Testing a trial state with one node for a quartic potential in three dimensions

(a) A particle in three dimensions has H = −∇² + V with V = 9r⁴ (ħ²/2m = 1). E₀ < E₁ < … are its levels with angular momentum ℓ = 2. Writing ψ = r²Yf(r), with Y a spherical harmonic, makes f a radial function in 7 dimensions, with ∇²f = f″ + 6f′/r and weight r⁶. The state f = (r² − 7/6)φ with φ = r e^(−5r²/2) has as many nodes as the eigenfunction of E₁, and mean energy C. Prove or refute the claim E₁ ≤ C.
(b) E₀ < E₁ < … are its levels with angular momentum ℓ = 3. Writing ψ = r³Yf(r), with Y a spherical harmonic, makes f a radial function in 9 dimensions, with ∇²f = f″ + 8f′/r and weight r⁸. The state f = (r² − 4/3)φ with φ = r e^(−3r²) has as many nodes as the eigenfunction of E₁, and mean energy C. The rest is as in (a).

Bounds are rounded outwards (lower ones down, upper ones up), and C is rounded towards E₁. Gaps and percentages come from the rounded numbers as printed.

(a) The variational principle covers the trial state only if it is orthogonal to the exact lowest state. Here f′/φ = −5r³ + 53r/6 − 7/(6r). Averaging over the normalized φ², ⟨rⁿ⁺²⟩/⟨rⁿ⟩ = (n + 9)/10, so ⟨1/r²⟩ = 10/7, ⟨r²⟩ = 9/10, ⟨r⁴⟩ = 99/100, ⟨r⁶⟩ = 1287/1000 and ⟨r⁸⟩ = 3861/2000. Then
  norm = ⟨r⁴ − 7r²/3 + 49/36⟩ = 99/100 − 21/10 + 49/36 = 113/450
  kinetic = ⟨25r⁶ − 265r⁴/3 + 3229r²/36 − 371/18 + 49/(36r²)⟩ = 1287/40 − 1749/20 + 3229/40 − 371/18 + 35/18 = 407/60
  potential = ⟨9r⁸ − 21r⁶ + 49r⁴/4⟩ = 34749/2000 − 27027/1000 + 4851/400 = 99/40
so C = (407/60 + 99/40)/(113/450) = 16665/452 < 36.87.

The harmonic potential V₀ = 25r² has levels eₙ = 5(4n + 7). Since
  V − V₀ + 139/8 = 9r⁴ − 25r² + 139/8 = 9(r² − 25/18)² + 1/72 ≥ 0
min–max gives E₁ ≥ 55 − 139/8 = 301/8. That exceeds C, so the claim is false.

A second Ritz value is always an upper bound. Take φ = r e^(−3r²) and the orthogonal χ = (r² − 3/4)φ. Matrix elements are taken as (g, Hh) = ∫(g′h′ + Vgh). Averaging over the normalized φ², ⟨rⁿ⁺²⟩/⟨rⁿ⟩ = (n + 9)/12, so ⟨1/r²⟩ = 12/7, ⟨r²⟩ = 3/4, ⟨r⁴⟩ = 11/16, ⟨r⁶⟩ = 143/192 and ⟨r⁸⟩ = 715/768. Then
  (φ, Hφ) = ⟨9r⁴ + 36r² − 12 + 1/r²⟩ = 99/16 + 27 − 12 + 12/7 = 2565/112
  (φ, Hχ) = ⟨9r⁶ + 117r⁴/4 − 51r² + 12 − 3/(4r²)⟩ = 429/64 + 1287/64 − 153/4 + 12 − 9/7 = −81/112
  (χ, Hχ) = ⟨9r⁸ + 45r⁶/2 − 1359r⁴/16 + 261r²/4 − 45/4 + 9/(16r²)⟩ = 2145/256 + 2145/128 − 14949/256 + 783/16 − 45/4 + 27/28 = 4833/896
  ‖χ‖² = ⟨r⁴ − 3r²/2 + 9/16⟩ = 11/16 − 9/8 + 9/16 = 1/8
The Ritz values solve (E − 2565/112)(E − 4833/112) = 6561/1568, so E₀ ≤ 3699/112 − √((81/8)² + 6561/1568) < 22.70 and E₁ ≤ 3699/112 + √((81/8)² + 6561/1568) < 43.36.

So 37.62 ≤ E₁ ≤ 43.36, a gap of 28% of the spacing E₁ − E₀ (20.4). Numerically (uncertified) E₁ ≈ 42.940. On the same scale the lower bound misses it by 26%, and the upper by 2.1%.

(b) Here f′/φ = −6r³ + 11r − 4/(3r). Averaging over the normalized φ², ⟨rⁿ⁺²⟩/⟨rⁿ⟩ = (n + 11)/12, so ⟨1/r²⟩ = 4/3, ⟨r²⟩ = 11/12, ⟨r⁴⟩ = 143/144, ⟨r⁶⟩ = 715/576 and ⟨r⁸⟩ = 12155/6912. Then
  norm = ⟨r⁴ − 8r²/3 + 16/9⟩ = 143/144 − 22/9 + 16/9 = 47/144
  kinetic = ⟨36r⁶ − 132r⁴ + 137r² − 88/3 + 16/(9r²)⟩ = 715/16 − 1573/12 + 1507/12 − 88/3 + 64/27 = 5281/432
  potential = ⟨9r⁸ − 24r⁶ + 16r⁴⟩ = 12155/768 − 715/24 + 143/9 = 4433/2304
so C = (5281/432 + 4433/2304)/(47/144) = 97795/2256 < 43.4.

The harmonic potential V₀ = 25r² has levels eₙ = 5(4n + 9). Since
  V − V₀ + 139/8 = 9r⁴ − 25r² + 139/8 = 9(r² − 25/18)² + 1/72 ≥ 0
min–max gives E₁ ≥ 65 − 139/8 = 381/8. That exceeds C, so the claim is false.

Take φ = r e^(−3r²) and the orthogonal χ = (r² − 11/12)φ. Averaging over the normalized φ², ⟨rⁿ⁺²⟩/⟨rⁿ⟩ = (n + 11)/12, so ⟨1/r²⟩ = 4/3, ⟨r²⟩ = 11/12, ⟨r⁴⟩ = 143/144, ⟨r⁶⟩ = 715/576 and ⟨r⁸⟩ = 12155/6912. Then
  (φ, Hφ) = ⟨9r⁴ + 36r² − 12 + 1/r²⟩ = 143/16 + 33 − 12 + 4/3 = 1501/48
  (φ, Hχ) = ⟨9r⁶ + 111r⁴/4 − 57r² + 14 − 11/(12r²)⟩ = 715/64 + 5291/192 − 209/4 + 14 − 11/9 = −107/144
  (χ, Hχ) = ⟨9r⁸ + 39r⁶/2 − 1511r⁴/16 + 333r²/4 − 187/12 + 121/(144r²)⟩ = 12155/768 + 9295/384 − 216073/2304 + 1221/16 − 187/12 + 121/108 = 27995/3456
  ‖χ‖² = ⟨r⁴ − 11r²/6 + 121/144⟩ = 143/144 − 121/72 + 121/144 = 11/72
The Ritz values solve (E − 1501/48)(E − 2545/48) = 11449/3168, so E₀ ≤ 2023/48 − √((87/8)² + 11449/3168) < 31.2 and E₁ ≤ 2023/48 + √((87/8)² + 11449/3168) < 53.2.

So 47.6 ≤ E₁ ≤ 53.2, a gap of 26% of the spacing E₁ − E₀ (21.9). Numerically (uncertified) E₁ ≈ 52.98. On the same scale the lower bound misses it by 25%, and the upper by 1.0%.